Casimir inequalities for the spin-1 Heisenberg J₂–J₃ chain

Each site n ∈ ℤ has a spin Sₙ of length 1 (ħ = 1), and

H = Σₙ [4 Sₙ·Sₙ₊₂ + 3 Sₙ·Sₙ₊₃].

Bound the ground-state energy per site, e, in exact rationals by adding angular momenta.

Bounds and percentage ranges are rounded outwards (lower ends down, upper ends up), but a fraction's decimal after ≈ is rounded to the nearest. The gap and percentages come from the printed bounds.

Averaged over n, let x = ⟨Sₙ·Sₙ₊₂⟩ and y = ⟨Sₙ·Sₙ₊₃⟩, so that e = 4x + 3y. A block here is two groups of spins, with one coupling inside each and one between them. The pairs in a group of total length A add up to [A(A + 1) − Σs(s + 1)]/2, and groups of lengths A ≥ B have a scalar product in [−B(A + 1), AB]. A block's lowest level is a linear inequality on the means, and a linear program combines these.

Single bonds give x ≥ −2 and y ≥ −2, so e ≥ −8 − 6 = −14.

Blocks of three spins:
- S₃·(S₁ + S₅) ≥ −1×(2 + 1), so x ≥ −3/2 (the last optimum had −2).
- S₄·(S₁ + S₂) ≥ −1×(2 + 1), so x + y ≥ −3 (was −4).
Then e = x + 3(x + y) ≥ −3/2 − 9 = −21/2 = −10.5. An optimal point is x = −3/2, y = −3/2.

Blocks of four spins:
- S₄·(S₁ + S₂ + S₆) ≥ −1×(3 + 1), so 2x + y ≥ −4 (was −9/2).
- S₄·(S₁ + S₂ + S₇) ≥ −1×(3 + 1), so x + 2y ≥ −4 (was −9/2).
Then e = (5/3)(2x + y) + (2/3)(x + 2y) ≥ −20/3 − 8/3 = −28/3 ≈ −9.3333. An optimal point is x = −4/3, y = −4/3.

Blocks of five spins:
- S₄·(S₁ + S₂ + S₆ + S₇) ≥ −1×(4 + 1), so x + y ≥ −5/2 (was −8/3).
Then e = 2(x + y) + (2x + y) ≥ −5 − 4 = −9. An optimal point is x = −3/2, y = −1. Such blocks of six gain nothing in x and y alone.

Bring in the uncoupled p = ⟨Sₙ·Sₙ₊₁⟩, q = ⟨Sₙ·Sₙ₊₄⟩, r = ⟨Sₙ·Sₙ₊₅⟩ and t = ⟨Sₙ·Sₙ₊₆⟩, which must cancel in the end:
- With S₁ + S₂ + S₆ + S₇ of length 0, 1, 2, 3 or 4, 4 S₄·(S₁ + S₂ + S₆ + S₇) + S₁·S₂ + S₁·S₆ + S₁·S₇ + S₂·S₆ + S₂·S₇ + S₆·S₇ is at least −4, −11, −13, −14 or −14, so 8x + 8y + 2p + q + 2r + t ≥ −14.
- With S₁ + S₃ of length 0, 1 or 2, −S₂·(S₁ + S₃) + S₁·S₃ is at least 0 − 2 = −2, −1 − 1 = −2 or −2 + 1 = −1, so x − 2p ≥ −2.
- With S₁ + S₅ of length 0, 1 or 2, 2 S₃·(S₁ + S₅) + S₁·S₅ is at least 0 − 2 = −2, −4 − 1 = −5 or −6 + 1 = −5, so 4x + q ≥ −5.
- With S₁ + S₃ of length 0, 1 or 2, −S₇·(S₁ + S₃) + S₁·S₃ is at least 0 − 2 = −2, −1 − 1 = −2 or −2 + 1 = −1, so x − q − t ≥ −2.
- With S₁ + S₂ of length 0, 1 or 2, −2 S₆·(S₁ + S₂) + S₁·S₂ is at least 0 − 2 = −2, −2 − 1 = −3 or −4 + 1 = −3, so p − 2q − 2r ≥ −3.
- S₁·S₆ ≤ 1×1, so r ≤ 1.
Then e = (3/8)(8x + 8y + 2p + q + 2r + t) + (53/136)(x − 2p) + (1/17)(4x + q) + (3/8)(x − q − t) + (1/34)(p − 2q − 2r) − (47/68)r ≥ −21/4 − 53/68 − 5/17 − 3/4 − 3/34 − 47/68 = −267/34 ≈ −7.8529. An optimal point is x = −24/17, y = −25/34, p = 5/17, q = 11/17, r = 1, t = −1/17.

All two-group blocks of up to six among seven consecutive spins, with 6 unknowns, stay at −267/34. The uncoupled p, q, r and t were picked with hindsight, by trying subsets of the means in this program's certificate.

From above, take products of blocks in which two groups at full length are coupled to their least total spin. The projection theorem gives the moments, and a bond between blocks has their product. Periods of 1, 2, 3, 4 and 6 sites were searched.
- Single spins, repeated every six sites: point S₁, S₂, S₆ up and S₃, S₄, S₅ down. Then x = (−4×1 + 2×1)/6 = −1/3 and y = −1, so e ≤ −13/3 ≈ −4.3333.
- Pairs: nothing lower was found.
- Up to four spins, repeated every four sites: couple S₁ + S₆ (spin 2) with S₃ + S₄ (spin 2) to a singlet, so that, for example, ⟨S₁·S₃⟩ = −3/2. Then x = (−2×3/2 + 2×0)/4 = −3/4 and y = (−2×3/2 + 2×0)/4 = −3/4, so e ≤ −21/4 = −5.25.

Numerically, weighted clusters of 8 spins certify e ≥ −7.478 (0.6 s), and a matrix-product state of bond dimension 32 certifies e ≤ −6.957 (0.9 s). The gap between the rational bounds −267/34 and −21/4 is 2.60, about 37% of |e| ≈ 6.957. By the numerical bounds, the rational lower bound's own error is 14 to 35% of that gap.

The matrix-product state has x = −1.0560, y = −0.9111, p = 0.3021, q = 0.2649, r = 0.8137 and t = 0.2400 (uncertified). Its excess over −267/34, which includes its own error, is the sum of each inequality's slack times its multiplier:

inequality | slack | multiplier | product
8x + 8y + 2p + q + 2r + t ≥ −14 | 0.9997 | 3/8 | 0.3749
x − 2p ≥ −2 | 0.3398 | 53/136 | 0.1324
4x + q ≥ −5 | 1.0409 | 1/17 | 0.0612
x − q − t ≥ −2 | 0.4391 | 3/8 | 0.1647
p − 2q − 2r ≥ −3 | 1.1449 | 1/34 | 0.0337
r ≤ 1 | 0.1863 | 47/68 | 0.1288

These products, from the rounded means, add up to 0.8957.

With coupling J on the y bonds, e = 4x + Jy. Keep to coupled pairs. Other blocks then matter too:
- S₄·(S₁ + S₇) ≥ −1×(2 + 1), so y ≥ −3/2.

J | optimal x, y | e ≥
0 to 4 | −3/2, −1 | −6 − J
4 to 16 | −1, −3/2 | −4 − (3/2)J